Is there a gap in a qubit chain with the moves 001 ↔ 010 and 101 ↔ 110?

Each site of an infinite chain has the states |0⟩, |1⟩, and H = Σhᵢ, where hᵢ acts on 3 consecutive sites as P₁ + P₂ + P₃, with orthogonal projectors on
P₁: 2|001⟩ − 3|010⟩
P₂: 3|101⟩ − 2|110⟩
P₃: the span of |011⟩, |111⟩
Bound Δ, the infimum of the positive spectrum over all finite defects and domain walls between zero-energy states.

All bounds are rounded outwards (lower ones down, upper ones up). The percentage width comes from the printed bounds.

The moves conserve the count N(1). Up to period 3, the repeating pattern on which no term acts is 0.

Upper bounds. H maps a finite defect in such patterns only to other shapes and positions of it, and any positive level among these is at least Δ (z is the Bloch phase per step, tried at ±1). A search of hundreds of defects for low levels gave this example:
- …000 1 000… only hops, in steps of 1. On it 13H = 13 − 6z − 6z⁻¹. At z = 1 this is 1/13.

On 4 sites, h₁+h₂ splits the strings on which it acts into connected classes:
0001 0010 0100: [[4,−6,0], [−6,13,−6], [0,−6,9]]/13, eigenvalues 0, 7/13, 19/13
0011 0101 0110: [[17,−6,0], [−6,18,−6], [0,−6,17]]/13, eigenvalues 9/13, 17/13, 2
0111 (and 1 more with this spectrum): 2
1001 1010 1100: [[4,−6,0], [−6,18,−6], [0,−6,4]]/13, eigenvalues 0, 4/13, 22/13
1011 1101 1110: [[22,−6,0], [−6,13,−6], [0,−6,17]]/13, eigenvalues 7/13, 19/13, 2

On 5 sites, h₁+h₂+h₃ has these lowest classes:
00001 00010 00100 01000: [[4,−6,0,0], [−6,13,−6,0], [0,−6,13,−6], [0,0,−6,9]]/13, characteristic polynomial x(x − 1)(169x² − 338x + 97), eigenvalues 0, (13 − 6√2)/13, 1, (13 + 6√2)/13
00011 00101 00110 01001 01010 01100: [[17,−6,0,0,0,0], [−6,22,−6,−6,0,0], [0,−6,21,0,−6,0], [0,−6,0,13,−6,0], [0,0,−6,−6,27,−6], [0,0,0,0,−6,17]]/13, eigenvalues 0.455, 1.05, 1.20, 1.46, …
10001 10010 10100 11000: [[4,−6,0,0], [−6,13,−6,0], [0,−6,18,−6], [0,0,−6,4]]/13, characteristic polynomial x(x − 1)(13x² − 26x + 4), eigenvalues 0, (13 − 3√13)/13, 1, (13 + 3√13)/13
10011 10101 10110 11001 11010 11100: [[17,−6,0,0,0,0], [−6,27,−6,−6,0,0], [0,−6,26,0,−6,0], [0,−6,0,8,−6,0], [0,0,−6,−6,22,−6], [0,0,0,0,−6,17]]/13, eigenvalues 0.250, 1.04, 1.13, 1.65, …
10111 11011 11101 11110: [[35,−6,0,0], [−6,26,−6,0], [0,−6,26,−6], [0,0,−6,30]]/13, characteristic polynomial (x − 2)(x − 3)(169x² − 676x + 604), eigenvalues (26 − 6√2)/13, 2, (26 + 6√2)/13, 3

A short certificate, checked exactly, is M = 0.15{h₁,h₂} + 0.5{h₂,h₃} + 0.35{h₃,h₄} + 0.8{h₁,h₃} + 0.2{h₂,h₄} + {h₁,h₄} + ΣᵢΣ_P aᵢ(P) Pᵢ ≥ 0, where h = ΣP:
projector | a₁, a₂, a₃, a₄ | 1 − Σa
P₁ | 0.07, 0.3, 0.4, 0.16 | 0.07
P₂ | 0.2, 0.25, 0.2, 0.28 | 0.07
P₃ | 0.1, 0.15, 0.55, 0.13 | 0.07
The anticommutators have total weight 1 at each distance up to 3, as in H², and farther terms commute and have products ≥ 0. So the translates of M add up to at most H² − 0.07H, and Δ ≥ 0.07.

Lower bounds. Let εₘ be the least nonzero level of m consecutive terms with open ends. Terms more than 2 apart commute, so their products are ≥ 0, and ‖h‖ ≤ 1. Squaring the block and adding its translates, as Knabe did, then gives Δ ≥ (mεₘ − 2²)/(m − 2), which no length below makes positive. More flexibly, a semidefinite program makes Σᵢⱼhᵢhⱼ/(m − |i − j|) − γΣhᵢ/m + Y⊗1 − 1⊗Y ≥ 0 on the block, where Y acts on the excited states of m − 1 terms, within each class of strings that they connect. Over all translates Y cancels and only distant products are missing, so H² ≥ γH and Δ ≥ γ.
m | largest matrix | εₘ ≥ | in the class of | unknowns in Y | γ | seconds
3 | 6 | 0.1679 | 10001 | 20 | 0.0769230 | 0.04
4 | 10 | 0.1206 | 100001 | – | not run | <0.01
5 | 20 | 0.0997 | 1000001 | – | not run | <0.01
6 | 35 | 0.0890 | 10000001 | – | not run | 0.01
7 | 70 | 0.0830 | 100000001 | – | not run | 0.02
8 | 126 | 0.0793 | 1000000001 | – | not run | 0.05
9 | 252 | 0.0769 | 10000000001 | – | not run | 0.3

What mattered at m = 3. Each version of that inequality is limited by a worst block state (uncertified), whose products at distance 0, 1, … add up to about the best γ, in units of its energy. With Y = 0 it has 33, 41, 26% of its energy on successive terms, whereas Y forces equal shares.
version | % of its energy in the leading parts of h | products by distance | γ
Y = 0 | P₂: 51, P₃: 27, P₁: 22 | 1.000, −0.958, −0.320 | none
full | P₁: 100 | 1.0000, −0.9231, ≈0 | 0.0769230

So 0.0769230 ≤ Δ ≤ 1/13, a width of under 0.001% of the upper bound.